Rydberg blockade on a king's graph with vacancies (11 atoms), at detuning Δ = 4

11 atoms sit on a square grid of spacing 1 (dots are empty):
  1  .  2  3
  .  4  5  .
  6  7  8  .
  9  . 10 11
A radius of 1.6 blockades 19 pairs: 1–4, 2–3, 2–4, 2–5, 3–5, 4–5, 4–6, 4–7, 4–8, 5–7, 5–8, 6–7, 6–9, 7–8, 7–9, 7–10, 8–10, 8–11, 10–11. No such pair may be doubly excited. In units of half the Rabi frequency, H = −Σ σˣᵢ − Δk on the allowed configurations, where k counts excited atoms and Δ = 4. Bound the lowest energy E₀.

Bounds, including those on Hψ/ψ, ⟨k⟩ and the cliques' levels, are rounded outwards (lower ones down, upper ones up). Widths come from the printed bounds.

Keeping the blockade only inside the cliques {1,4}, {2,3,5}, {6,7,9}, {8,10,11} enlarges the space, which can only lower the energy. Each clique is then a superatom whose drive grows as √size, with lowest level −(4 + √(16 + 4×3))/2 > −4.646 and −(4 + √(16 + 4×2))/2 > −4.45, so E₀ ≥ −3×4.646 − 4.45 = −18.388.

Off-diagonal elements are ≤ 0, so E₀ ≥ min Hψ/ψ for any ψ > 0 (Barta). The N(k) configurations with k excitations leave at most F(k) atoms free to be excited. Take ψ = 1.55ᵏ. Then Hψ/ψ (last column) is lowest for an excited set that leaves the most free:
k | N | such a set | its free atoms | F | −k/1.55 − 4k − 1.55F ≥
0 | 1 | {} | {1…11} | 11 | −17.05
1 | 11 | {1} | {2,3,5…11} | 9 | −18.6
2 | 36 | {1,2} | {6…11} | 6 | −18.6
3 | 46 | {1,2,6} | {8,10,11} | 3 | −18.59
4 | 20 | {1,2,6,8} | {} | 0 | −18.59
So this ψ gives E₀ ≥ −18.60. From above, ψ = 2.4ᵏ weights the rows by N×5.76ᵏ ≈ 1, 63.4, 1194, 8791, 22,015. The unrounded weights give ⟨k⟩ ≥ 3.645, so E₀ ≤ −(4 + 2/2.4)⟨k⟩ ≤ −17.61.

Now let ψ be any function of k. Barta gives E₀ ≥ −18.59 if every ratio r(k) = ψ(k+1)/ψ(k) has F(k)r(k) ≤ 18.59 − 4k − k/r(k−1). Rounding each down:
  r(0) = 18.59/11 → 1.69
  r(1) = (18.59 − 4 − 1/1.69)/9 → 1.555
  r(2) = (18.59 − 8 − 2/1.555)/6 → 1.55
  r(3) = (18.59 − 12 − 3/1.55)/3 → 1.551
and finally 18.59 − 16 − 4/1.551 ≈ 0.011 ≥ 0. This is a tridiagonal eigenproblem with squared off-diagonals (k+1)F(k) = 11, 18, 18, 12. Rayleigh's upper bound replaces F(k) by its mean (k+1)N(k+1)/N(k), giving 11, 2²×36/11 ≈ 13.1, 3²×46/36 ≈ 11.5, 4²×20/46 ≈ 6.96.

Or each excited atom brings its own factor:
atoms | neighbours | factor | true occupation ≈
1 | 1: {4} | 2.62 | 0.93
3 | 3: {2,5} | 1.68 | 0.40
9 | 9: {6,7} | 1.68 | 0.45
11 | 11: {8,10} | 1.68 | 0.45
2 | 2: {3,4,5} | 1.68 | 0.35
6 | 6: {4,7,9} | 1.68 | 0.40
10 | 10: {7,8,11} | 1.68 | 0.30
5 | 5: {2,3,4,7,8} | 1.29 | 0.14
8 | 8: {4,5,7,10,11} | 1.29 | 0.14
4 | 4: {1,2,5,6,7,8} | 1.77 | 0.01
7 | 7: {4,5,6,8,9,10} | 1.29 | 0.05
Of the 114 configurations, none is worse than the first of these three:
  {3,4,9,11} excited, none free: −16 − 3/1.68 − 1/1.77 ≥ −18.351
  {3,4,9,10} excited, none free: −16 − 3/1.68 − 1/1.77 ≥ −18.351
  {1,5,9,11} excited, none free: −16 − 1/2.62 − 1/1.29 − 2/1.68 ≥ −18.348
So E₀ ≥ −18.351, against −18.60 with one factor.

Barta's and Rayleigh's bounds, each optimized separately, with parameters counted after symmetry and widths relative to the 1.9503 that driving provably gains below −16:
  ψ(k), from the two tridiagonal eigenvalues (4 parameters): [−18.5827, −17.6224], 49%
  a factor per excited atom (11 parameters): [−18.3472, −17.9262], 22%
  × a function of k (14 parameters): [−18.2834, −17.9265], 18%
  × a factor per free atom (21 parameters): [−18.0137, −17.9494], 3.3%
  × pair factors at distance 2 in the blockade graph (39 parameters): [−17.9960, −17.9496], 2.4%
  eigenvector (all 114 configurations): [−17.9504, −17.9503]

Eigenvectors also give E₀ ≥ −17.0527 at Δ = 3.75 and −18.857 at 4.25. By concavity in Δ, the ground state's ⟨k⟩ lies between 4(17.9503 − 17.0527) = 3.5904 and 4(18.857 − 17.9503) = 3.6268. So a measurement finds one of the 20 maximum independent sets with probability ≥ ⟨k⟩ − 3 ≥ 0.5904 (numerically 0.66).